Grand potential of free fermions on the trilayer square lattice with two types of bond at T = 1/2

The infinite trilayer square lattice has sites A, B and C in each cell (r₁,r₂). With a bare letter meaning cell 0, the bonds of type 1 are the translates of A–B, B–B(1,0), B–B(0,1) and B–C; those of type 2 are the translates of A–A(1,0), A–A(0,1), C–C(1,0) and C–C(0,1). Spinless fermions hop with the one-particle matrix h, whose elements are −2 on type 1 and −1 on type 2, with site energies 1 on A, C and −1 on B measured from the chemical potential. With Boltzmann's constant 1, bound W = 1/6 − T ln 2 − Ω, where Ω is the grand potential per site.

Bounds are rounded outwards (lower ones down, upper ones up), and the gaps between them come from the printed numbers.

Over h's eigenvalues ε, Ω = ⟨ε⟩/2 − T⟨ln 2cosh(ε/2T)⟩. So W is the mean of g(x) = (1/2) ln cosh(√x) over the spectrum of x = h². As a sum of T ln(1 + x/ν²) over Matsubara frequencies ν, g has derivatives of alternating sign. The absolute entries of h map the site weights (1, 2, 1) to (9, 22, 9), at most 11 times as much, so x ≤ 121.

Summing the squares in a row of hᵏ gives the diagonal of h²ᵏ.
At A and C, h²: 2² + 5×1² = 9; h⁴: 9² + 4×6² + 4² + 8×2² + 4×1² = 277; h⁶: 74² + 8×28² + 17² + 4×16² + 4×14² + 4×6² + 4² + 12×3² + 4×2² + 4×1² = 14133; h⁸: 4×378² + 277² + 216² + 4×124² + 8×90² + 4×88² + 4×66² + 4×56² + 48² + 4×44² + 4×30² + 4×24² + 4×16² + 12×12² + 4×6² + 12×4² + 4×1² = 901213.
At B, h²: 6×2² + 1² = 25; h⁴: 25² + 4×8² + 8×6² + 8×4² = 1297; h⁶: 4×118² + 2×74² + 57² + 8×28² + 12×24² + 8×14² + 4×12² + 4×8² + 8×2² = 85513; h⁸: 1297² + 4×704² + 4×416² + 8×378² + 4×360² + 12×96² + 16×90² + 8×64² + 2×48² + 4×32² + 8×30² + 8×24² + 4×16² + 8×12² = 6314017.

For k = 0, 1, …, the moments mₖ = ⟨xᵏ⟩ begin 1, 43/3, 617, 113779/3, 2705481, 627130723/3, 17003519329. The means of (121 − x)xᵏ begin 320/3, 3352/3, 110192/3, 5650816/3, 354958880/3, 24872259496/3.

A Gauss, Radau or Lobatto rule replaces the spectrum by a few weighted nodes with the same moments up to order K, fixing none, one or both ends of x's range as nodes. The others are the roots of a polynomial that is orthogonal under the weight which vanishes at those ends. The rule integrates a Hermite interpolant of g, whose remainder has one sign, so rules with a node at 0 give lower bounds and the others upper bounds.
K = 1: Lobatto gives (320/363) g(0) + (43/363) g(121), so W ≥ 0.610.
   Gauss gives g(43/3), so W ≤ 1.547.
K = 2: Radau gives 0.6670 g(0) + 0.3330 g(1851/43), so W ≥ 0.976.
   Radau gives 0.9651 g(419/40) + 0.03491 g(121) ≈ 1.228 + 0.180, so W ≤ 1.408.
K = 3: Lobatto gives 0.6006 g(0) + 0.3857 g(32.87) + 0.01367 g(121) ≈ 0 + 0.972 + 0.070, so W ≥ 1.042.
   Gauss, from the roots of 463x² − 32718x + 183287, gives 0.8596 g(6.135) + 0.1404 g(64.53) ≈ 0.770 + 0.515, so W ≤ 1.285.
K = 4: Radau, from the roots of 183287x² − 17300265x + 259734394, gives 0.4807 g(0) + 0.43839 g(18.730) + 0.08092 g(75.66) ≈ 0 + 0.7967 + 0.3239, so W ≥ 1.120.
   Radau, from the roots of 41711x² − 2498086x + 11804268, gives 0.8223 g(5.172) + 0.17225 g(54.718) + 0.005415 g(121) ≈ 0.6544 + 0.5774 + 0.0279, so W ≤ 1.260.

Gaps are relative to the last row's midpoint, W ≈ 1.19, and some odd K are skipped.
K | W ≥ | W ≤ | gap/W
5 | 1.139 | 1.229 | 7.6%
6 | 1.162 | 1.219 | 4.8%
7 | 1.168 | 1.206 | 3.2%
8 | 1.177 | 1.203 | 2.2%
10 | 1.184 | 1.195 | 0.92%
12 | 1.1867 | 1.1918 | 0.43%
14 | 1.1880 | 1.1905 | 0.21%
16 | 1.1886 | 1.1898 | 0.10%
18 | 1.18891 | 1.18948 | 0.048%
20 | 1.18904 | 1.18933 | 0.024%
These rules and 20 exact moments took 0.3 s. The high-temperature series begins 43/12 − 617/24 + 113779/270 − 5110353/560 ≈ −8726, with growing terms. Over a range of T, K = 8 gives:
T | W ≥ | W ≤
2 | 0.679494 | 0.679515
1 | 0.9645 | 0.9669
1/2 | 1.177 | 1.203
1/4 | 1.296 | 1.361
1/8 | 1.357 | 1.447

Now reverse the hopping's sign on the B–B(1,0) bonds.
At A and C, h²: 2² + 5×1² = 9; h⁴: 9² + 2×6² + 4² + 10×2² + 4×1² = 213; h⁶: 58² + 2×28² + 17² + 2×16² + 2×14² + 6×12² + 8×6² + 4² + 12×3² + 2×2² + 4×1² = 7413.
At B, h²: 6×2² + 1² = 25; h⁴: 25² + 4×8² + 4×6² + 8×4² + 4×2² = 1169; h⁶: 2×118² + 2×102² + 2×58² + 57² + 12×24² + 4×14² + 12×12² + 4×8² + 8×6² + 4×2² = 68617.
The moments become 1, 43/3, 1595/3, 83443/3, 1751113, 369283043/3, …, first differing at m₂. With the same K for both models, it takes K = 8 to prove that this lowers Ω, by W ≥ 1.214 against the old bound, W ≤ 1.203.